Building the Kantorovich potential of three electrons on 12 sites of a square lattice

A finite lattice model has three electrons, at most one per site. The sites are A (0,0), B (1,0), C (2,0), D (0,1), E (1,1), F (2,1), G (3,1), H (4,1), J (0,2), K (1,2), L (2,2), M (1,3):

  A B C
  D E F G H
  J K L
    M

The Coulomb pair energy 100/r is rounded to w = 100, 71, 50, 45, 35, 33, 32, 28, 25, 24 at squared distances r² = 1, 2, 4, 5, 8, 9, 10, 13, 16, 17. The mean occupations are ρ = A 0.1, B 0.3, C 0.25, D 0.2, E 0.5, F 0.45, G 0.2, H 0.05, J 0.15, K 0.35, L 0.35, M 0.1. A plan is a mixture of configurations (lists of occupied sites) with these means, and V is the least mean repulsion of any plan. No quantum state with these occupations has less.

The pair energies are
    B   C   D   E   F   G   H   J   K   L   M
A 100  50 100  71  45  32  24  50  45  35  32
B     100  71 100  71  45  32  45  50  45  33
C          45  71 100  71  45  35  45  50  32
D             100  50  33  25 100  71  45  45
E                 100  50  33  71 100  71  50
F                     100  50  45  71 100  45
G                         100  32  45  71  35
H                              24  32  45  28
J                                 100  50  71
K                                     100 100
L                                          71

Given any potential u on the sites, call a configuration's repulsion minus its sum of u its net energy. If c is the lowest of the 220 net energies, averaging gives V ≥ c + Σ u_i ρ_i. Start from the Fermi–Amaldi potential, 2/3 of Σ_{j≠i} w_ij ρ_j, rounded: u = A 110, B 123, C 122, D 122, E 138, F 136, G 110, H 80, J 113, K 132, L 123, M 103. The lowest is AGK, with c = 122 − 110 − 110 − 132 = −230, so V ≥ −230 + 375.5 = 145.5.

If every lowest configuration has at most k electrons in a set S, but ρ(S) > k, raising u on S by δ gains δ(ρ(S) − k), until a fuller configuration ties. Each step scans many sets for an S with a large gain. It lists the configurations that are lowest, then one that ties with them soonest and its present net energy.
1. S = EFKL has ρ = 1.65 but gets 1 from AGK. AFK has 2 there, at 161 − 110 − 136 − 132 = −217, so δ = 13. Now u = (110, 123, 122, 122, 151, 149, 110, 80, 113, 145, 136, 103), c = −243, V ≥ 153.95.
2. S = BCEF has ρ = 1.5 but gets at most 1 from AFK, AGK. BFM has 2 there, at 149 − 123 − 149 − 103 = −226, so δ = 17. Now u = (110, 140, 139, 122, 168, 166, 110, 80, 113, 145, 136, 103), c = −260, V ≥ 162.45.
3. S = EFGHL has ρ = 1.55 but gets 1 from AFK, BFM. CEL has 2 there, at 192 − 139 − 168 − 136 = −251, so δ = 9. Now u = (110, 140, 139, 122, 177, 175, 119, 89, 113, 145, 145, 103), c = −269, V ≥ 167.4.
4. S = DEJK has ρ = 1.2 but gets at most 1 from AFK, BFM, CEL. EGJ has 2 there, at 153 − 177 − 119 − 113 = −256, so δ = 13. Now u = (110, 140, 139, 135, 190, 175, 119, 89, 126, 158, 145, 103), c = −282, V ≥ 170.
5. S = ABDE has ρ = 1.1 but gets 1 from AFK, CEL, EGJ. AEL has 2 there, at 177 − 110 − 190 − 145 = −268, so δ = 14. Now u = (124, 154, 139, 149, 204, 175, 119, 89, 126, 158, 145, 103), c = −296, V ≥ 171.4.
6. S = DHM has ρ = 0.35 but gets none from AEL, AFK, CEL, EGJ. CDL has 1 there, at 140 − 139 − 149 − 145 = −293, so δ = 3. Now u = (124, 154, 139, 152, 204, 175, 119, 92, 126, 158, 145, 106), c = −296, V ≥ 172.45.
7. S = BDEFH has ρ = 1.5 but gets 1 from AEL, AFK, CDL, CEL, CEM, EGJ. BFK has 2 there, at 192 − 154 − 175 − 158 = −295, so δ = 1. Now u = (124, 155, 139, 153, 205, 176, 119, 93, 126, 158, 145, 106), c = −297, V ≥ 172.95.
8. S = DEFGKLM has ρ = 2.15 but gets 2 from AEL, AFK, BFK, CDL, CEL, CEM, DFH, EGJ. DFK has 3 there, at 192 − 153 − 176 − 158 = −295, so δ = 2. Now u = (124, 155, 139, 155, 207, 178, 121, 93, 126, 160, 147, 108), c = −301, V ≥ 173.25.

The lowest configurations can now be mixed into ρ, and such a plan attains the bound:
probability | configuration | repulsion | sum of u
0.3 | BFK | 71 + 50 + 71 = 192 | 493
0.2 | CEL | 71 + 50 + 71 = 192 | 493
0.15 | EGJ | 50 + 71 + 32 = 153 | 454
0.1 | AEL | 71 + 35 + 71 = 177 | 478
0.05 | CDL | 45 + 50 + 45 = 140 | 441
0.05 | DFH | 50 + 25 + 50 = 125 | 426
0.05 | DFK | 50 + 71 + 71 = 192 | 493
0.05 | DFM | 50 + 45 + 45 = 140 | 441
0.05 | EGM | 50 + 50 + 35 = 135 | 436
Hence V = 0.3·192 + 0.2·192 + 0.15·153 + 0.1·177 + 0.05·140 + 0.05·125 + 0.05·192 + 0.05·140 + 0.05·135 = 173.25, which is 108.54 below the mean field, Σ_{i<j} w_ij ρ_i ρ_j = 281.79. Relative to that 108.54, the gap was 26% initially, 10% after step 2, 3.0% after step 4, 0.74% after step 6 and 0.28% after step 7.

Since c doesn't depend on ρ, the same u is a tangent bound for every other density:
charge moved | tangent bound | exact | an optimal plan
0.1 from F to B | 173.25 − 0.1·23 = 170.95 | 171.4 | 0.35 BFK + 0.15 EGJ + 0.1 AEL + 0.1 CDL + 0.1 CEL + 0.05 BDL + 0.05 CEM + 0.05 DEH + 0.05 EGM
0.1 from J to G | 173.25 − 0.1·5 = 172.75 | 174.6 | 0.3 BFK + 0.2 CEL + 0.1 EGM + 0.05 AEG + 0.05 AFK + 0.05 CDL + 0.05 DEG + 0.05 DFH + 0.05 DFL + 0.05 EGJ + 0.05 EGL
0.3 from B to F | 173.25 + 0.3·23 = 180.15 | 194.3 | 0.25 CEL + 0.15 FGK + 0.1 AFK + 0.1 DFK + 0.1 DFL + 0.1 EFJ + 0.1 EFM + 0.05 EFH + 0.05 FGJ
0.35 from F to E | 173.25 + 0.35·29 = 183.4 | 188.5 | 0.2 CEK + 0.15 EGJ + 0.1 AEL + 0.1 BEL + 0.1 BFK + 0.1 DEL + 0.05 BDL + 0.05 BEM + 0.05 CEM + 0.05 DEG + 0.05 EHK